Bounds on the spin states of a square-planar d⁶ complex

The cluster has seven orbitals and 10 electrons, with model parameters in eV:
- ion A: orbitals xz, yz, xy, z² and x²−y² at ε = −8.5, with x²−y² raised by 1; U = 3, J = 0.5
- ligand L: orbitals z² and x²−y² at ε = 0; no interaction
Each atom has Σ εᵢnᵢ + U Σ nᵢ↑nᵢ↓, plus Kanamori's (U − 5J/2)nᵢnⱼ − 2J Sᵢ·Sⱼ + J(c†ᵢ↑c†ᵢ↓cⱼ↓cⱼ↑ + h.c.) for each pair of its orbitals. The hopping −t Σσ (c†ᵢσ cⱼσ + h.c.) has t = 1.2 for A(z²)–L(z²); t = 2.04 for A(x²−y²)–L(x²−y²). Ligand orbitals are named after the d orbitals whose symmetry they share.

E(S) is this finite model's lowest energy with total spin S, measured from −24 eV, the rounded minimum without hopping. Which spin is lowest, and how much of the Hilbert space does a proof need?

Bounds are rounded outwards (lower ones down, upper ones up, after a tiny safety margin that can shift even round values). Unless stated otherwise, differences and percentages come from the printed numbers, and those marked ≤ are rounded up.

Write n(s) for an atom with n electrons and spin s. The atomic multiplets used below are
- A: 6(2) at −24; 6(1) at −22.686; 6(0) at −21.686, −20 and −18.814; 7(3/2) at −20 and −19; 7(1/2) at −19.232, −18.5, −17.5 and −16.5; 8(1) at −14.5 and −13.5; 8(0) at −12.5
- L: 0 for any filling

Sort the states of spin S into classes by the multiplet on each atom. If a state's parts have lengths xₖ, then ⟨H⟩ ≥ Σ fₖxₖ² − 2Σ τₖₗxₖxₗ, where fₖ is class k's atomic energy and τₖₗ, for l < k, is the norm of the hopping between two classes. So this comparison matrix's lowest eigenvalue bounds E(S) from below. H also conserves the parity of the electron count in each of {A(z²), L(z²)}, {A(x²−y²), L(x²−y²)}, A(xz), A(yz) and A(xy), so each parity sector can have its own matrix, and E(S) is at least the least of their bounds. Numerically a lowest state lies in (even, even, even, even, even) for S = 0, (odd, even, even, even, odd) for S = 1 and (odd, odd, even, odd, odd) for S = 2. There the matrix has 17 classes for S = 0, 13 classes for S = 1 and four classes for S = 2, of which the table lists the main ones.

class | A L | f | τ to earlier rows, S = 0 | τ to earlier rows, S = 1 | τ to earlier rows, S = 2 | x² at the bound, S = 2 | true weight
1 | 6(2) 4(0) | 0 | no such state | no such state | – | 0.829 | 0.829
2 | 6(1) 4(0) | 1.314 | no such state | – | no such state | – | –
3 | 6(0) 4(0) | 2.314 | – | no such state | no such state | – | –
4 | 6(0) 4(0) | 4 | – | no such state | no such state | – | –
5 | 7(3/2) 3(1/2) | 4 | no such state | 2.28 to 2 | 1.20 to 1 | 0.061 | 0.061
6 | 7(1/2) 3(1/2) | 4.768 | 1.45 to 3, 0.876 to 4 | 1.19 to 2 | no such state | – | –
7 | 7(3/2) 3(1/2) | 5 | no such state | no such state | 2.04 to 1 | 0.104 | 0.104
8 | 6(0) 4(0) | 5.186 | 0.0610 to 6 | no such state | no such state | – | –
9 | 7(1/2) 3(1/2) | 5.5 | 2.79 to 3, 0.734 to 8 | 1.61 to 2 | no such state | – | –
10 | 7(1/2) 3(1/2) | 6.5 | 0.305 to 3, 1.20 to 4, 1.16 to 8 | 0.176 to 2 | no such state | – | –
11 | 7(1/2) 3(1/2) | 7.5 | 2.67 to 4 | no such state | no such state | – | –
12 | 8(1) 2(1) | 9.5 | 2.41 to 6, 1.27 to 9, 0.735 to 11 | 0.693 to 5, 1.97 to 6, 0.980 to 9 | no such state | – | –
13 | 8(1) 2(0) | 10.5 | no such state | 2.36 to 5, 0.179 to 6, 1.67 to 9, 0.980 to 10 | no such state | – | –
14 | 8(0) 2(0) | 11.5 | 0.220 to 6, 2.88 to 9, 1.70 to 10 | no such state | no such state | – | –
the rest | … | … | … | … | … | 0.006 | 0.006

With their entries unrounded, the whole matrices' lowest eigenvalues are at least −0.3812, −1.0149 and −1.0488. Next, keep all states below a cut in f. Alone they give an upper bound. Keeping their coupling to the rest, whose own block is replaced by floors from its comparison matrix, gives a lower bound. For S = 2 the cuts keep 4, 5, 25, 29 and 35 of 35 states. The last row is a verified diagonalization, and the others took 0.7 s in all.

method | E(0) | E(1) | E(2)
classes by charge alone | ≥ −0.697 | ≥ −1.172 | ≥ −1.199
classes by multiplet | ≥ −1.200 | ≥ −2.148 | ≥ −1.134
classes by multiplet and parity | ≥ −0.382 | ≥ −1.015 | ≥ −1.049
cut at 1 eV | ≥ −0.382 | ≥ −1.015 | [−1.049, 0.001]
cut at 3 eV | [−0.382, 2.314] | [−1.015, 1.314] | [−1.049, 0.001]
cut at 6 eV | [−0.382, 0.291] | [−1.015, −0.556] | [−1.049, −0.984]
cut at 10 eV | [−0.276, 0.035] | [−0.905, −0.670] | [−1.049, −0.984]
cut at 16 eV | [−0.252, −0.198] | [−0.905, −0.890] | [−1.049, −1.048]
all states | [−0.2471, −0.2470] | [−0.9049, −0.9048] | [−1.0488, −1.0487]

For S = 2 the multiplet bound in the sector shown is tight to 10⁻⁶ eV before rounding. Finer classes needn't help: for S = 0 and 1, splitting the charge classes by multiplet lowers the bound. The ground state is a quintet, and the triplet is 143.8 to 144.0 meV higher. Given its upper bound, the rows down to classes by multiplet and parity already exclude the other spins shown.

With every hopping scaled, the bound by multiplet and parity and a numerical eigenvector give these brackets.

factor | E(0) | E(1) | E(2) | width/|E(2)|
0.25 | [2.1102, 2.1125] | [1.1329, 1.1340] | [−0.07380, −0.07379] | ≤0.02%
0.5 | [1.540, 1.558] | [0.632, 0.646] | [−0.28714, −0.28713] | ≤0.01%
1.5 | [−2.918, −2.572] | [−3.157, −2.864] | [−2.11126, −2.11125] | ≤0.01%
2 | [−5.769, −5.179] | [−5.556, −5.039] | [−3.35202, −3.35201] | ≤0.01%